An electron in a disc with a magnetic field: local-energy bounds

In effective atomic units, H = ½(−i∇ + A)² acts in the 2D continuum region r < 4, with ψ = 0 at r = 4. The vector potential A_φ = 0.125r describes a uniform field B = 0.25. States go as e^(imφ). Bound E, the lowest level with m = −3, from both sides. Levels are counted within that sector.

Bounds, including intermediate ones, are rounded outwards (lower ones down, upper ones up). Gaps and shortfalls come from the printed numbers.

Here ½(m/r + A_φ)² = 4.5/r² − 0.375 + 0.0078125r². Since −0.375 + 0.0078125r² ≥ −0.375, and the lowest level without it is at least 1.272, E ≥ 0.8970.

Put r = 4x and write the radial function as r³ f(x). On 0 < x < 1,
  Hf = [−x f″ − 7f′ − (12x − 4x³)f]/(32x).
The boundary condition is f(1) = 0. If f > 0 inside, E lies between the extremes of the local energy e = Hf/f (Barta). For e to stay finite, f needs f′(0) = 0 and f″(1) = −7f′(1).

For f = a₀ + a₁x + a₂x² + a₃x³ that means a₁ = 0, a₀ + a₁ + a₂ + a₃ = 0 and 7a₁ + 16a₂ + 27a₃ = 0, so f = 11 − 27x² + 16x³ = (1 − x)(11 + 11x − 16x²). Then e = (75 − 33x + 59x² + 11x³ − 16x⁴)/(88 + 88x − 128x²), which is least near x = 0.31 and greatest at x = 1, so 0.68 ≤ E ≤ 2.

Degree 4 allows:
  f = (1 − x)(6 + 6x − 17x² + 7x³) = 6 − 23x² + 24x³ − 7x⁴,
  f′ = −46x + 72x² − 28x³,
  f″ = −46 + 144x − 84x²,
  32x·Hf = 296x − 648x² + 580x³ − 288x⁴ − 8x⁵ + 96x⁶ − 28x⁷,
  e = (74 − 88x + 57x² − 15x³ − 17x⁴ + 7x⁵)/(48 + 48x − 136x² + 56x³).
Expand both polynomials in x^j(1 − x)^(5 − j):
j | numerator | denominator | ratio
0 | 74 | 48 | 1.542
1 | 282 | 288 | 0.979
2 | 445 | 536 | 0.830
3 | 368 | 416 | 0.885
4 | 142 | 136 | 1.044
5 | 18 | 16 | 1.125
The denominators are positive, so f has no other zero and e is a weighted mean of the ratios. Rows 2 and 0 prove 0.830 ≤ E ≤ 1.542.

Degree 6 does better:
  f = (1 − x)(6 + 6x − 10x² − 12x³ + 17x⁴ − 5x⁵) = 6 − 16x² − 2x³ + 29x⁴ − 22x⁵ + 5x⁶,
  f′ = −32x − 6x² + 116x³ − 110x⁴ + 30x⁵,
  f″ = −32 − 12x + 348x² − 440x³ + 150x⁴,
  32x·Hf = 184x + 54x² − 944x³ + 1234x⁴ − 772x⁵ + 256x⁶ + 56x⁷ − 88x⁸ + 20x⁹,
  e = (92 + 119x − 353x² + 264x³ − 122x⁴ + 6x⁵ + 34x⁶ − 10x⁷)/(96 + 96x − 160x² − 192x³ + 272x⁴ − 80x⁵).
Expand both polynomials in x^j(1 − x)^(7 − j):
j | numerator | denominator | ratio
0 | 92 | 96 | 0.9583
1 | 763 | 768 | 0.9935
2 | 2293 | 2432 | 0.9428
3 | 3504 | 3808 | 0.9202
4 | 3004 | 3184 | 0.9435
5 | 1411 | 1440 | 0.9799
6 | 329 | 336 | 0.9792
7 | 30 | 32 | 0.9375
Rows 3 and 1, rounded outwards, prove 0.9201 ≤ E ≤ 0.9935. Subdivision sharpens that to 0.9375 ≤ E ≤ 0.9692, with e least at x = 1.

The next level in the sector is Δ ≈ 1.70 higher. Polynomials fitted to flatten e about a numerical solution's energy, checked exactly, give:
degree | lower | upper | gap/Δ | seconds
5 | 0.87 | 1.02 | 0.088 | 0.007
7 | 0.9499 | 0.9590 | 0.0054 | 0.01
9 | 0.95471 | 0.95500 | 1.7e-4 | 0.01
11 | 0.9548539 | 0.9548601 | 3.6e-6 | 0.02
14 | 0.9548570159 | 0.9548570212 | 3.1e-9 | 0.02

At E ≈ 0.9549 the eigenfunction's series begins 1 − 2.66x² + 2.93x⁴, and f/6 begins 1 − 2.67x² − 0.333x³ + 4.83x⁴ − 3.67x⁵. The printed f of degree 6 has ⟨r⟩ ≈ 2.665, against 2.661 for the eigenfunction (both uncertified). Its bounds are 0.019 Δ apart, while its mean energy is only 1.6e-5 Δ above E (from unrounded values). The comparison bound falls short of the best upper bound by 0.034 Δ (potential's minimum).

The sector's lowest level of H + gr² is concave in g, with slope ⟨r²⟩. Local-energy bounds put it above 0.9622146 at g = 0.001, above 0.9474907 at g = −0.001 and below 0.9548571 at g = 0. The two chords give 7.3575 ≤ ⟨r²⟩ ≤ 7.3664.